Lehmann's bounds on two ¹Σ⁺ and four ³Σ⁺ levels of LiHe³⁺ at R = 2.5 bohr

Two electrons move in the continuum around fixed nuclei: Li and He are a distance R apart, where R = 2.5. In atomic units Ĥ = h₁ + h₂ + 1/r₁₂, with h = −∇²/2 − 3/r_Li − 2/r_He. Energies omit the nuclear repulsion, 6/2.5 = 2.4. The point group is C∞v, of whose rotations about the z axis only multiples of 45° are used to sort the states. In each of the sectors ¹Σ⁺ (totally symmetric) and ³Σ⁺, the levels are E₀ ≤ E₁ ≤ …, with each multiplet counted once. Enclose the lowest few together.

Energy bounds are rounded outwards (lower ones and ρ down, upper ones up), and certified gaps are rounded up. Heights above E₀ and their percentages come from the printed bounds.

The states of h below −0.64 are counted by the eigenvalues above 1 of its Birman–Schwinger kernel. Expanding that in 1300 Sturmians, with a bound on the rest, shows that eigenvalue number 28 is at most 0.969, so there are only 27: 9×σ + 5×π + 3×δ + φ. Gaussian orbitals |i⟩ approximate those, and 4×π + 7×σ + δ more allow for correlation. Bounds on their residuals prove h ≥ Σ eᵢ|i⟩⟨i| − 0.64(1 − P), where P projects on all 44. These are the main ones used below, with their radius about the centre of charge, their mean inverse distance from each kind of centre (which shows where they sit) and their e:

orbital | √⟨r²⟩ | ⟨1/r_Li⟩ | ⟨1/r_He⟩ | e
1σ | 1.14 | 3.00 | 0.40 | −5.305
2σ | 1.62 | 0.44 | 1.95 | −3.231
3σ | 1.55 | 0.81 | 0.76 | −1.969
4σ | 2.5 | 0.79 | 0.30 | −1.701
5σ | 3.1 | 0.33 | 0.57 | −1.293
6σ | 3.7 | 0.37 | 0.40 | −0.966

Without repulsion a configuration has its bare energy, the sum of its e. A state with an electron outside P is only known to lie above −5.305 − 0.64 = −5.945, a ceiling on every bound from these orbitals. Bazley's projection restores part of the repulsion: by Cauchy–Schwarz, 1/r₁₂ is at least the operator that is (Q r₁₂ Q)⁻¹ on a set Q of configurations and 0 elsewhere, so that replacement lowers every level.

Alone in Q, a configuration is lifted by 1/⟨r₁₂⟩, which is less than its true ⟨1/r₁₂⟩, while the others stay at their bare energies. The lowest few are:

sector | configuration | bare | ⟨r₁₂⟩ | bare + 1/⟨r₁₂⟩ | ⟨1/r₁₂⟩
¹Σ⁺ | (1σ)² | −5.305 − 5.305 = −10.610 | 0.7312 | −9.24 | 1.87
¹Σ⁺ | 1σ 2σ | −5.305 − 3.231 = −8.536 | 2.481 | −8.13 | 0.445
¹Σ⁺ | 1σ 3σ | −5.305 − 1.969 = −7.274 | 1.765 | −6.71 | 0.810
¹Σ⁺ | 1σ 4σ | −5.305 − 1.701 = −7.006 | 1.828 | −6.46 | 0.765
¹Σ⁺ | 1σ 5σ | −5.305 − 1.293 = −6.598 | 3.603 | −6.32 | 0.328
³Σ⁺ | 1σ 2σ | −5.305 − 3.231 = −8.536 | 2.493 | −8.13 | 0.431
³Σ⁺ | 1σ 3σ | −5.305 − 1.969 = −7.274 | 1.847 | −6.73 | 0.665
³Σ⁺ | 1σ 4σ | −5.305 − 1.701 = −7.006 | 1.884 | −6.48 | 0.635
³Σ⁺ | 1σ 5σ | −5.305 − 1.293 = −6.598 | 3.606 | −6.32 | 0.318
³Σ⁺ | 1σ 6σ | −5.305 − 0.966 = −6.271 | 3.689 | −6.00 | 0.340

That projection supplies a ρ ≤ Eₙ. Take the lowest n Ritz functions ψ of K correlated Gaussians, with upper bounds λ and residuals r = (Ĥ − λ)ψ. If their matrix of (Ĥ − x)(Ĥ − ρ) has k negative eigenvalues, then at least k levels lie between x and ρ, so Eₙ₋ₖ > x. That is Lehmann's bound. Even with half its kinetic energy, h is certified to stay above −10.9. So with T the electrons' kinetic energy and any s > 0, Ĥ + c ≥ (T + s)/2 for c = 21.8 + s/2. Dividing the product by Ĥ + c gives a weighted bound, in which (ρ + c)μ takes the place of ‖r‖² when x is near λ, for a certified μ ≥ 2⟨r|(T + s)⁻¹|r⟩. For comparison, "one by one" estimates the gap from applying that to single functions from the top down, each taking as its ρ the better of the result for the level above and Bazley's bound on it.

¹Σ⁺ has 16·17/2 (σ⊗σ) + 9·10/2 (π⊗π) + 4·5/2 (δ⊗δ) + 1·2/2 (φ⊗φ) = 192 configurations. With Q made from the lowest orbitals:

orbitals | size of Q | E₀ ≥ | E₁ ≥ | E₂ ≥
1 | 1 | −9.243 | −8.536 | −7.274
2 | 3 | −9.240 | −8.130 | −7.274
3 | 6 | −9.221 | −8.119 | −7.006
5 | 7 | −9.218 | −8.119 | −7.006
8 | 13 | −9.196 | −8.118 | −6.666
13 | 22 | −9.193 | −8.114 | −6.665
18 | 47 | −9.182 | −8.113 | −6.645
27 | 67 | −9.180 | −8.112 | −6.645
36 | 121 | −9.146 | −8.109 | −6.618
44 | 192 | −8.999 | −8.103 | −6.579

Take n = 2, ρ = −6.579, s = 5 and c = 24.3. In brackets is each Ritz value's gap to its weighted lower bound, with both rounded outwards:

K | λ₀ | λ₁ | seconds
8 | −8.817 (1.119) | −8.021 (1.540) | 0.4
16 | −8.884 (0.185) | −8.082 (0.346) | 0.9
32 | −8.894 (0.018) | −8.0944 (0.0476) | 1.6
64 | −8.8949 (0.0021) | −8.0961 (0.0041) | 4.1
128 | −8.89508 (0.00015) | −8.09631 (0.00026) | 12
256 | −8.895093 (0.000015) | −8.096320 (0.000034) | 42

At K = 256, the certified gaps compare with the estimates from the matrix's diagonal alone:

level | ‖r‖²/(ρ − λ) | unweighted gap | μ(ρ + c)/(ρ − λ) | weighted gap | one by one
E₀ | 0.397/2.316093 ≈ 0.17 | 0.18 | 1.85×10⁻⁶·17.721/2.316093 ≈ 1.4×10⁻⁵ | 0.000015 | 3.8×10⁻⁵
E₁ | 0.333/1.517320 ≈ 0.22 | 0.22 | 2.82×10⁻⁶·17.721/1.517320 ≈ 3.3×10⁻⁵ | 0.000034 | 3.3×10⁻⁵

level | leading configurations (uncertified) | best enclosure | height above E₀
E₀ | (1σ)² 96% | [−8.895108, −8.895093] | —
E₁ | 1σ 2σ 98% | [−8.096354, −8.096320] | [0.798739, 0.798788] (±0.0031%)

³Σ⁺ has 16·15/2 (σ⊗σ) + 9·8/2 (π⊗π) + 4·3/2 (δ⊗δ) = 162 configurations. With Q made from the lowest orbitals:

orbitals | size of Q | E₀ ≥ | E₁ ≥ | E₂ ≥ | E₃ ≥ | E₄ ≥
2 | 1 | −8.135 | −7.274 | −7.006 | −6.598 | −6.271
3 | 3 | −8.127 | −7.006 | −6.715 | −6.598 | −6.271
8 | 7 | −8.125 | −6.715 | −6.598 | −6.464 | −6.271
13 | 13 | −8.123 | −6.715 | −6.466 | −6.308 | −6.271
18 | 34 | −8.121 | −6.700 | −6.454 | −6.307 | −6.033
27 | 49 | −8.121 | −6.700 | −6.454 | −6.302 | −5.984
36 | 97 | −8.118 | −6.681 | −6.439 | −6.298 | −5.971
44 | 162 | −8.115 | −6.663 | −6.426 | −6.291 | −5.963

Take n = 4, ρ = −5.963, s = 5 and c = 24.3. In brackets is each Ritz value's gap to its weighted lower bound, with both rounded outwards:

K | λ₀ | λ₁ | λ₂ | λ₃ | seconds
8 | −7.767 (11.809) | −6.337 (10.243) | −6.226 (8.773) | −6.092 (5.271) | 0.4
16 | −8.045 (2.633) | −6.564 (3.587) | −6.363 (2.914) | −6.234 (2.560) | 0.9
32 | −8.100 (0.212) | −6.636 (1.227) | −6.407 (0.685) | −6.276 (0.688) | 2.0
64 | −8.1092 (0.0236) | −6.6545 (0.0952) | −6.4182 (0.1182) | −6.2850 (0.1472) | 5.0
128 | −8.1103 (0.0022) | −6.6560 (0.0078) | −6.4196 (0.0108) | −6.2862 (0.0152) | 13
256 | −8.11039 (0.00027) | −6.6561 (0.0014) | −6.4197 (0.0020) | −6.2863 (0.0026) | 44

At K = 256, the certified gaps compare with the estimates from the matrix's diagonal alone:

level | ‖r‖²/(ρ − λ) | unweighted gap | μ(ρ + c)/(ρ − λ) | weighted gap | one by one
E₀ | 1.06/2.14739 ≈ 0.49 | 1.3 | 3.10×10⁻⁵·18.337/2.14739 ≈ 0.00026 | 0.00027 | 0.00038
E₁ | 1.00/0.6931 ≈ 1.4 | 2.0 | 4.68×10⁻⁵·18.337/0.6931 ≈ 0.0012 | 0.0014 | 0.0036
E₂ | 1.01/0.4567 ≈ 2.2 | 2.2 | 4.66×10⁻⁵·18.337/0.4567 ≈ 0.0019 | 0.0020 | 0.0064
E₃ | 0.989/0.3233 ≈ 3.1 | 1.9 | 4.25×10⁻⁵·18.337/0.3233 ≈ 0.0024 | 0.0026 | 0.0024

Unweighted, λ − ‖r‖²/(ρ − λ) is lower for the top function (about −9.39) than for the first (−8.60), and counting down from ρ gives the lowest bound to E₀.

level | leading configurations (uncertified) | best enclosure | height above E₀
E₀ | 1σ 2σ over 99% | [−8.11066, −8.11039] | —
E₁ | 1σ 3σ 92% | [−6.6575, −6.6561] | [1.45289, 1.45456] (±0.057%)
E₂ | 1σ 4σ 82%, 1σ 5σ 8% | [−6.4217, −6.4197] | [1.68869, 1.69096] (±0.067%)
E₃ | 1σ 5σ 87%, 1σ 4σ 7% | [−6.2889, −6.2863] | [1.82149, 1.82436] (±0.079%)